Six protons and seven neutrons in the 0g9/2 shell with a Gaussian force: bounds on the lowest T = 1/2 level

Six protons and seven neutrons occupy one j = 9/2 orbit, a finite basis of 20 states, as in the simplest model of ⁹³Pd on a ⁸⁰Zr core. In MeV,
H = −2 n₀ − 0.87 n₁ − 1.09 n₂ − 1.2 n₃ − 0.3 n₄ − 1.33 n₅ + 0.16 n₆ − 1.68 n₇ + 0.68 n₈ − 4.2 n₉,
where n_J counts the pairs of angular momentum J = 0, …, 9 (isospin 1 for even J, 0 for odd). The pair energies come, scaled and rounded, from an attraction ∝ exp(−r²/μ²) in even partial waves, and a repulsion half as strong in odd ones, with μ = 1.5 in units of the oscillator length. Bound E, the lowest of the 805 levels with isospin T = 1/2 and any total spin I.

Bounds are rounded outwards (lower ones down, upper ones up), and the certificate's collected terms down. Gaps and percentages come from the printed numbers.

⟨H⟩ depends only on the mean n_J ≥ 0, so minimizing it under any conditions that every state obeys bounds E from below. There are 13·12/2 = 78 pairs, so E ≥ 78·(−4.2) = −327.6. Written as a sum over pairs, T² fixes Y = n₀ + n₂ + n₄ + n₆ + n₈ at T(T + 1)/2 + 3·13·11/8 = 54. These sum rules give −208.80, at n₀ = 54 and n₉ = 24.

The square of the rank-k multipole operator (k = 1, …, 9) can't be negative. Recoupled into pairs, it is G_k = 13 + 2 Σ R_k(J) n_J ≥ 0, with R_k(J) = −10(−1)^J{9/2 9/2 J; 9/2 9/2 k} (a 6j symbol). The isovector one (k ≥ 1) is G′_k = 39 + 2 (Σ_(J even) − 3 Σ_(J odd)) R_k(J) n_J ≥ 0. The seven holes form pairs too. In a channel of w = 2J + 1 (singlet) or 3(2J + 1) (triplet) states, reordering the operators counts h_J = n_J + w(1 − 2·13/20) ≥ 0 of them, so n₀ ≥ 9/10, n₁ ≥ 9/10, n₂ ≥ 9/2, n₃ ≥ 21/10, n₄ ≥ 81/10, n₅ ≥ 33/10, n₆ ≥ 117/10, n₇ ≥ 9/2, n₈ ≥ 153/10 and n₉ ≥ 57/10. The SO(5) quasi-spin Casimir gives n₀ = [(13 − v)(13 − v)/4 + t(t + 1) − 3/4]/10 at seniority v and reduced isospin t. State counting allows (v, t) = (1, 1/2), (3, 3/2), (3, 1/2), (5, 3/2), (5, 1/2) and (7, 1/2), with n₀ = 18/5, 14/5, 5/2, 19/10, 8/5 and 9/10, so n₀ ≤ 18/5.

Of these 29 inequalities the minimum violates 19. Each step imposes the violated one that raises the bound most. Only the closest runners-up are named, and bounds come from the unrounded minima.
1. G₉ = 13 − (92378 n₀ − 75582 n₁ + 50388 n₂ − 27132 n₃ + 11628 n₄ − 3876 n₅ + 969 n₆ − 171 n₇ + 19 n₈ − n₉)/46189 is −95.0 there. Imposing G₉ ≥ 0 gives E ≥ −115.82, at n₄ ≈ 51.43, n₆ ≈ 2.57 and n₉ = 24. In its place, G′₉ (which was −69) would give −141.71, G′₃ (which was −111) would give −150.05 and G′₁ (which was −187) would give −150.48.
2. G′₁ = 39 − (198 n₀ − 570 n₁ + 174 n₂ − 450 n₃ + 118 n₄ − 234 n₅ + 30 n₆ + 78 n₇ − 90 n₈ + 486 n₉)/99 is −141 there. Imposing G′₁ ≥ 0 gives E ≥ −91.35, at n₀ ≈ 13.16, n₁ ≈ 14.42, n₄ ≈ 40.84 and n₉ ≈ 9.58. In its place, G′₂ (which was −40) would give −100.11, n₇ ≥ 9/2 would give −104.51 and n₈ ≥ 153/10 would give −105.17.
3. G′₉ = 39 − (92378 n₀ + 226746 n₁ + 50388 n₂ + 81396 n₃ + 11628 n₄ + 11628 n₅ + 969 n₆ + 513 n₇ + 19 n₈ + 3 n₉)/46189 is −68.4 there. Imposing G′₉ ≥ 0 gives E ≥ −76.41, at n₀ ≈ 9.28, n₃ ≈ 10.91, n₅ ≈ 1.07, n₆ ≈ 44.72 and n₉ ≈ 12.02. In its place, G′₂ (which was −41) would give −80.50.
4. Imposing n₇ ≥ 9/2 gives E ≥ −71.60, at n₀ ≈ 9.28, n₁ ≈ 0.763, n₃ ≈ 8.91, n₆ ≈ 44.72, n₇ = 9/2 and n₉ ≈ 9.83. In its place, G′₂ (which was −46) would give −73.51.
5. Imposing n₅ ≥ 33/10 gives E ≥ −69.81, at n₀ ≈ 9.28, n₁ ≈ 2.01, n₃ ≈ 4.96, n₅ = 33/10, n₆ ≈ 44.72, n₇ = 9/2 and n₉ ≈ 9.22. In its place, n₈ ≥ 153/10 would give −69.85.
6. Imposing n₈ ≥ 153/10 gives E ≥ −68.06, at n₀ ≈ 9.44, n₁ ≈ 3.18, n₃ ≈ 1.72, n₅ = 33/10, n₆ ≈ 29.26, n₇ = 9/2, n₈ = 153/10 and n₉ ≈ 11.31. In its place, G₁ (which was −17) would give −68.60.
7. Imposing n₀ ≤ 18/5 gives E ≥ −67.27, at n₀ = 18/5, n₁ ≈ 1.67, n₂ = 103/25, n₃ ≈ 5.92, n₄ = 30.98, n₅ = 33/10, n₇ = 9/2, n₈ = 153/10 and n₉ ≈ 8.62. In its place, G₇ (which was −20) would give −67.28.
8. G₁ = 13 − (198 n₀ + 190 n₁ + 174 n₂ + 150 n₃ + 118 n₄ + 78 n₅ + 30 n₆ − 26 n₇ − 90 n₈ − 162 n₉)/99 is −23.9 there. Imposing G₁ ≥ 0 gives E ≥ −67.07, at n₀ = 18/5, n₁ ≈ 2.82, n₂ ≈ 10.80, n₃ ≈ 2.72, n₅ = 33/10, n₆ ≈ 24.18, n₇ = 9/2, n₈ ≈ 15.42 and n₉ ≈ 10.66. In its place, G₇ (which was −5.6) would give −67.17.
9. G₃ = 13 − (6006 n₀ + 4550 n₁ + 2093 n₂ − 555 n₃ − 2429 n₄ − 2709 n₅ − 1120 n₆ + 1568 n₇ + 2940 n₈ − 1764 n₉)/3003 is −4.7 there. Imposing G₃ ≥ 0 gives E ≥ −66.24, at n₀ = 18/5, n₁ ≈ 1.69, n₂ ≈ 9.27, n₃ ≈ 3.99, n₄ ≈ 2.35, n₅ = 33/10, n₆ ≈ 23.48, n₇ = 9/2, n₈ = 153/10 and n₉ ≈ 10.52. In its place, n₄ ≥ 81/10 would give −66.67.
10. Imposing n₄ ≥ 81/10 gives E ≥ −65.95, at n₀ = 18/5, n₁ ≈ 1.69, n₂ ≈ 8.08, n₃ ≈ 3.99, n₄ = 81/10, n₅ = 33/10, n₆ ≈ 16.12, n₇ = 9/2, n₈ ≈ 18.09 and n₉ ≈ 10.52. In its place, G₆ (which was −7.0) would give −66.06.
Now all 29 hold, and G′₉ and n₈ ≥ 153/10 are no longer tight. For a certificate, subtract the conditions with rounded multipliers, collect terms, and give all 78 pairs the lowest coefficient:
H ≥ H − 0.20368 G₉ − 0.38256 G′₁ − 1.407 h₇ − 0.54144 h₅ − 0.38025 (18/5 − n₀) − 0.21413 G₁ − 0.15344 G₃ − 0.050508 h₄ − 3.0503 (Y − 54)
≥ 149.5285 − 2.7625 n₀ − 2.7625 n₁ − 2.7625 n₂ − 2.7625 n₃ − 2.7625 n₄ − 2.7625 n₅ − 2.7625 n₆ − 2.7625 n₇ − 2.7625 n₈ − 2.7626 n₉
≥ 149.5285 − 78·2.7626 ≥ −65.96. The unrounded certificate, which isn't printed, proves the stronger −65.95.
Leaving out one group at a time, the linear program falls to −75.07 without the G′_k, to −69.89 without the odd-rank G_k, to −67.76 without the hole pairs and to −66.10 without seniority, and can spare the even-rank G_k.

Trial states in this sector bound E from above. The one of seniority 1, with n_J ≈ 3.60, 1.31, 5.73, 3.05, 10.31, 4.80, 14.89, 6.55, 19.47, 8.29, gives E ≤ −57.91. The best T = 1/2 vector in 1,519 determinants (0.2 s), with n_J ≈ 2.31, 1.78, 7.91, 3.35, 11.23, 4.05, 12.81, 5.15, 19.73, 9.67, gives E ≤ −61.36. The best vector's excess of 4.60 MeV over −65.96 comes from the certificate's terms (multiplier times value in the unrounded state), led by 0.38256·4.67 for G′₁ (39%), 1.407·0.648 for h₇ (20%), 0.38025·1.29 for (18/5 − n₀) (11%), 0.54144·0.753 for h₅ (9%) and 0.20368·1.88 for G₉ (8%).

For O of the form a†a†a† (T1) or a†a†a (T2), the three-body terms of O†O + OO† ≥ 0 cancel, which leaves 49 matrix conditions on the n_J, of size ≤ 10. Step 10 violates 18, above all T2 at rank 5/2 and isospin 1/2. That one implies −73 n₁ + 20 n₂ − 33 n₃ + 37 n₄ + 85 n₅ − 20 n₆ + 69 n₇ − 16 n₈ − 28 n₉ ≥ 0, where step 10 has −109, and this cut alone gives −65.84. With all 49, a minimum (uncertified) has n_J ≈ 3.08, 1.78, 7.51, 3.41, 11.19, 3.98, 12.64, 4.96, 19.59, 9.87.
conditions | E ≥ | gap | time
sum rules | −208.80 | 1726% | <1 ms
linear program | −65.95 | 54% | 5 ms
+ T1 | −65.90 | 53% | 40 ms
+ T2 | −63.08 | 20% | 0.1 s
Gaps to the upper bound are shares of the 8.54 MeV of binding below −52.82, the mean energy of all T = 1/2 states. So −63.08 ≤ E ≤ −61.36 MeV, with the lower bound from the T2 row, whose own certificate isn't printed.

At fixed I, Σ J(J + 1) n_J is fixed too, and each spin gets its own two lower bounds and upper bound. Here are eight of them.
I | levels | linear program | + T1, T2 | E ≤
1/2 | 15 | −65.52 | −62.81 | −58.44
3/2 | 32 | −65.61 | −62.94 | −60.07
5/2 | 45 | −65.57 | −62.89 | −60.22
7/2 | 55 | −65.51 | −62.81 | −61.36
9/2 | 65 | −65.73 | −62.77 | −61.13
11/2 | 69 | −65.33 | −62.58 | −60.69
13/2 | 71 | −65.22 | −62.40 | −60.51
15/2 | 71 | −65.09 | −62.19 | −60.02
The lowest T = 1/2 level lies at or below −61.36. Run on all 23 possible spins, listed or not, the linear program leaves I ≤ 35/2 for it, the least bound among the rest being −61.14 at I = 37/2. Adding T1 and T2 leaves I ≤ 21/2, the least bound among the rest being −61.14 at I = 37/2, where only the linear program was run. The least of all the spins' bounds, at I = 3/2, sharpens the result to E ≥ −62.94 MeV.